A ground-state bootstrap for a spin-½ chain with XYY, YYX, XZ, ZX and Z terms

Each site n ∈ ℤ has a spin ½, with Pauli matrices Xₙ, Yₙ, Zₙ, and

H = Σₙ [−XₙYₙ₊₁Yₙ₊₂ − YₙYₙ₊₁Xₙ₊₂ − XₙZₙ₊₁ − ZₙXₙ₊₁ + Zₙ].

Without a trial state, bound ⟨Zₙ⟩ and the energy per site, e, in every translation-invariant ground state.

Bounds are rounded outwards (lower ones down, upper ones up). Widths and percentages come from the printed bounds.

A ground state is stationary and no local operator A can lower its energy, so ⟨[H, A]⟩ = 0 and ⟨A†[H, A]⟩ ≥ 0. Here

[H, Xₙ] = 2i(Yₙ − Xₙ₋₁Yₙ − YₙXₙ₊₁ + Xₙ₋₂Yₙ₋₁Zₙ + Xₙ₋₁ZₙYₙ₊₁ + Yₙ₋₁ZₙXₙ₊₁ + ZₙYₙ₊₁Xₙ₊₂),
[H, Yₙ] = 2i(−Xₙ + Xₙ₋₁Xₙ − Zₙ₋₁Zₙ + XₙXₙ₊₁ − ZₙZₙ₊₁ − Yₙ₋₂Yₙ₋₁Zₙ − ZₙYₙ₊₁Yₙ₊₂),
[H, Zₙ] = 2i(Zₙ₋₁Yₙ + YₙZₙ₊₁ − Xₙ₋₂Yₙ₋₁Xₙ + Yₙ₋₂Yₙ₋₁Yₙ − Xₙ₋₁XₙYₙ₊₁ − Yₙ₋₁XₙXₙ₊₁ − XₙYₙ₊₁Xₙ₊₂ + YₙYₙ₊₁Yₙ₊₂).

A semidefinite program over locally translation-invariant density matrices on four spins gives only ⟨Zₙ⟩ ≥ −1. Each line adds one equation, or the real part of one inequality, rescaled and with its strings translated to the origin. It was picked for its gain and brevity, from up to 12 violated ones tried at that step. Its value at the previous optimum and the program's new bound follow. Any last steps that gained almost nothing are left out.
- A = Y₁: ⟨X₁ − 2X₁X₂ + 2Z₁Z₂ + Y₁Y₂Z₃ + Z₁Y₂Y₃⟩ = 0 (was 2.00), and now ⟨Zₙ⟩ ≥ −0.819.
- A = X₁Y₂: ⟨X₁ − X₁X₂ + X₁Z₂ + Y₁Y₂ + Z₁X₃ + X₁X₂X₃ − X₁Y₂Y₃ − X₁Z₂Z₃ + X₁Y₂Z₃Y₄ − X₁Z₂Y₃Y₄⟩ = 0 (was 0.59), and now ⟨Zₙ⟩ ≥ −0.805.
- A = Y₁Z₂: ⟨Z₁ + X₁X₂ + X₁Z₂ + X₁X₃ − Y₁Y₃ − X₁X₂Z₃ − Y₁Y₂Z₃ + Z₁Z₂Z₃ + Y₁X₂Y₃X₄ − Y₁Y₂Y₃Y₄ + Y₁Y₂Z₃Z₄⟩ = 0 (was 0.14), and now ⟨Zₙ⟩ ≥ −0.802.

Starting afresh from ⟨Zₙ⟩ ≤ 1:
- A = Y₁: ⟨X₁ − 2X₁X₂ + 2Z₁Z₂ + Y₁Y₂Z₃ + Z₁Y₂Y₃⟩ = 0 (was 2.00), and now ⟨Zₙ⟩ ≤ 0.853.
- A = Y₁X₂ − iY₁Y₂: ⟨2X₁ − 4Z₁ + 3X₁Z₂ + 5Z₁X₂ − 2Z₁Z₂ + 3X₁Y₂Y₃ + 2X₁Z₂Z₃ + 5Y₁Y₂X₃ + 2Z₁X₂Z₃ + 2Y₁Y₂X₃Z₄⟩ ≥ 2 (was −8.15), and now ⟨Zₙ⟩ ≤ 0.695.
- A = Y₁Z₂: ⟨Z₁ + X₁X₂ + X₁Z₂ + X₁X₃ − Y₁Y₃ − X₁X₂Z₃ − Y₁Y₂Z₃ + Z₁Z₂Z₃ + Y₁X₂Y₃X₄ − Y₁Y₂Y₃Y₄ + Y₁Y₂Z₃Z₄⟩ = 0 (was 1.99), and now ⟨Zₙ⟩ ≤ 0.560.
- A = X₂ + iX₁Y₂: ⟨2X₁ − 3Z₁ + 4X₁Z₂ + 2Z₁X₂ − 2X₁X₃ + 5X₁Y₂Y₃ − 2X₁Z₂X₃ + 3Y₁Y₂X₃ − 2Z₁X₂X₃⟩ ≥ 2 (was 0.99), and now ⟨Zₙ⟩ ≤ 0.545.

Starting afresh from e ≤ 2.476:
- A = Y₂ − 2iX₁X₂: ⟨4X₁ − 9Z₁ + 10X₁Z₂ − 4Y₁Y₂ + 10Z₁X₂ − 4X₁X₃ + 9X₁Y₂Y₃ + 9Y₁Y₂X₃ + 4Y₁Z₂Y₃⟩ ≥ 4 (was −29.01), and now e ≤ 0.308.
- A = 2X₁X₂ − iY₁X₂: ⟨8X₁ − 10Z₁ + 9X₁Z₂ + 11Z₁X₂ − 4Z₁Z₂ + 9X₁Y₂Y₃ + 11Y₁Y₂X₃ + 4Z₁Z₂X₃ + 4Z₁Y₂Y₃X₄⟩ ≥ 4 (was −2.57), and now e ≤ 0.155.
- A = X₁Z₂ + 2Y₁Y₂: ⟨4X₁ + 9Z₁ − 10X₁Z₂ − 8Z₁X₂ − 4X₁X₃ − 4Z₁Z₃ − 11X₁Y₂Y₃ − 9Y₁Y₂X₃ + 4Y₁Z₂Y₃ − 4Z₁Y₃Y₄⟩ ≤ 0 (was 8.23), and now e ≤ 0.022.

The state may be averaged over complex conjugation and over the Pauli strings that commute with H, which settles many equations. With the remaining ones that fit the window (for single strings A within it), and the inequalities of all A on k adjacent spins, the bounds are as follows. Widths are those of e, relative to the estimate |e| ≈ 2.06419 from the trial state below.

spins | k | equations | ⟨Zₙ⟩ | e | width / |e| | time
3 | 1 | 1 | −0.825 to 0.758 | −2.866 to 0.105 | 144% | 0.06 s
4 | 2 | 5 | −0.802 to 0.308 | −2.235 to −0.900 | 65% | 0.1 s
5 | 3 | 22 | −0.727 to 0.120 | −2.1529 to −1.457 | 34% | 2 s
6 | 3 | 94 | −0.710 to 0.068 | −2.146 to −1.535 | 30% | 32 s

A matrix-product state of bond dimension 32 has ⟨Zₙ⟩ = −0.6696 and proves e ≤ −2.06419. On five spins:

conditions | ⟨Zₙ⟩
equations only | −0.729 to 0.563
equations, k = 1 | −0.729 to 0.428
equations, k = 2 | −0.729 to 0.164
equations, k = 3 | −0.727 to 0.120
e ≤ −2.06419 only | −0.770 to −0.114
equations, k = 3, e ≤ −2.06419 | −0.697 to −0.266

The interval from commutators, of width 0.847, is 1.3 times wider than the one from the trial energy, of width 0.656. On five spins positivity alone gives e ≥ −2.1553, and commutators raise that to −2.1529, closing about 3% of its gap to −2.06419. Without a trial state, the best bounds are −0.710 ≤ ⟨Zₙ⟩ ≤ 0.068 and −2.146 ≤ e ≤ −1.535. They come from the first table's row for six spins. The programs' certificates are not printed.